Replacing the long-range repulsion in a C₁₀H₁₀ hydrocarbon with one hexagon by a short-range lower bound

The molecule is C₁₀H₁₀, with the SMILES C=C1C=CC(=C)C(=C)C1=C. Its 10 carbons, numbered in that order, have one π orbital each, and the 10 bonds are 1–2–3–4–5–6, 7–8, 9–10, 2–9, 5–7 and 7–9. The Hamiltonian is H = −Σ tᵢⱼhᵢⱼ + U Σ nᵢ↑nᵢ↓ + Σ Vᵢⱼ(nᵢ − 1)(nⱼ − 1), where hᵢⱼ = Σσ (c†ᵢσ cⱼσ + h.c.) hops along a bond. The hopping tᵢⱼ is 2.2 eV on 2–3, 2–9, 4–5, 5–7 and 7–9, and 2.6 eV on the other bonds, with U = 8 eV. The geometry is idealized as flat, with bonds of 1.4 Å, regular rings and radial bonds from the rings. The last sum has each pair of atoms once. At r Å apart, Vᵢⱼ is the screened form U/(2√(1 + 0.6117r²)) rounded to 0.01 eV, which at the shortest distances gives 2.70 eV at 1.40 Å, 1.87 eV at 2.42 Å and 1.66 eV at 2.80 Å.

E₀ is the lowest energy of this finite Pariser–Parr–Pople model with 10 π electrons. How much of the repulsion can a short-range model keep, while staying below it as an operator?

Bounds are rounded outwards (lower ones down, upper ones up), and the uniform repulsion W is rounded down. Errors come from the printed numbers.

Up to one-body terms the repulsion is ½Σᵢⱼ Vᵢⱼnᵢnⱼ, with Vᵢᵢ = U. Its rows for inequivalent atoms are:
atom 1: 8.00, 2.70, 1.87, 1.31, 1.16, 0.89, 1.31, 1.02, 1.87, 1.66
atom 2: 2.70, 8.00, 2.70, 1.87, 1.66, 1.16, 1.87, 1.31, 2.70, 1.87
atom 3: 1.87, 2.70, 8.00, 2.70, 1.87, 1.31, 1.66, 1.16, 1.87, 1.31
atom 7: 1.31, 1.87, 1.66, 1.87, 2.70, 1.87, 8.00, 2.70, 2.70, 1.87
atom 8: 1.02, 1.31, 1.16, 1.31, 1.87, 1.66, 2.70, 8.00, 1.87, 1.66

Put xᵢ = nᵢ − 1, so that Σxᵢ = 0; all eigenvalues below are on such neutral vectors. If V − W is positive semidefinite on them, dropping ½x·(V − W)x can only lower the energy. This is Onsager's argument, and it leaves the repulsion W and a one-body potential. The simpler model's ground state, tried in the full H, also gives an upper bound. A uniform on-site W can be as large as V's least eigenvalue, 4.575 eV, whose charge pattern is (0.12, −0.40, 0.26, −0.26, 0.40, −0.12, −0.48, 0.16, 0.48, −0.16). With W = 4.57 eV, the dropped term's mean in H's numerical ground state is spread over V's eigenvectors as follows.

eigenvalue v | ⟨x²⟩ along it | ½(v − 4.57)⟨x²⟩
4.575 | 0.5548 | 0.001
4.815 | 0.5154 | 0.063
4.912 | 0.5431 | 0.093
5.432 | 0.4835 | 0.208
5.754 | 0.4173 | 0.247
6.221 | 0.1769 | 0.146
6.434 | 0.2368 | 0.221
8.369 | 0.0673 | 0.128
9.251 | 0.0803 | 0.188

A small semidefinite program then chooses, for each of three ranges, a W that is positive semidefinite on neutral vectors and makes that mean nearly least, and V − W ⪰ 0 is checked exactly after rounding. The table has one entry of each symmetry class where some W isn't 0.

atom or pair | V | W on-site | W up to one bond | W up to two bonds
1 | 8.00 | 5.89 | 5.44 | 6.35
2 | 8.00 | 3.92 | 5.12 | 5.75
3 | 8.00 | 4.99 | 5.98 | 5.98
7 | 8.00 | 4.39 | 5.54 | 5.54
8 | 8.00 | 5.26 | 6.01 | 5.79
1–2 | 2.70 | 0 | 0.19 | 0.88
2–3 | 2.70 | 0 | 0.44 | 0.73
2–9 | 2.70 | 0 | 0.45 | 0.48
3–4 | 2.70 | 0 | 0.94 | 0.74
7–8 | 2.70 | 0 | 0.62 | 0.44
7–9 | 2.70 | 0 | 0.49 | 0.69
1–3 | 1.87 | 0 | 0 | 0.38
1–9 | 1.87 | 0 | 0 | −0.02
2–4 | 1.87 | 0 | 0 | 0.05
2–7 | 1.87 | 0 | 0 | 0.16
3–9 | 1.87 | 0 | 0 | 0.07
7–10 | 1.87 | 0 | 0 | 0.10

Each interacting model's energy is certified by Barta's inequality in Lieb's cone of spin-reflection-positive states, in about 0.4 s. The best determinant found, which breaks spin symmetry with |n↑ − n↓| up to 0.60, gives −17.125 eV, which is 2.253 eV above the last row's upper bound. Errors are measured from that bound, as shares of this correlation energy.

W | largest eigenvalue of V − W | dropped term's mean in H's state | Σ⟨nᵢ↑nᵢ↓⟩ in the simpler model | E₀ ≥ | E₀ ≤ | lower bound's error
none (Hartree) | 9.25 | 8.323 | 2.50 | −30.300 | −16.647 | 485%
uniform on-site | 4.68 | 1.295 | 1.69 | −20.768 | −19.275 | 62%
on-site | 4.43 | 0.897 | 1.63 | −20.334 | −19.314 | 42%
up to one bond | 3.41 | 0.399 | 1.58 | −19.793 | −19.361 | 18%
up to two bonds | 2.37 | 0.230 | 1.56 | −19.616 | −19.370 | 11%
all of V | 0.00 | 0.000 | 1.54 | −19.379 | −19.378 | –

Cutting V off in the fluctuations x, while keeping the one-body potential, isn't safe. Taking U alone or U and the bonds' Vᵢⱼ as W leaves least eigenvalues of −3.43 and −3.63 eV in V − W, and gives energies of about −15.893 and −19.282 eV, both above E₀.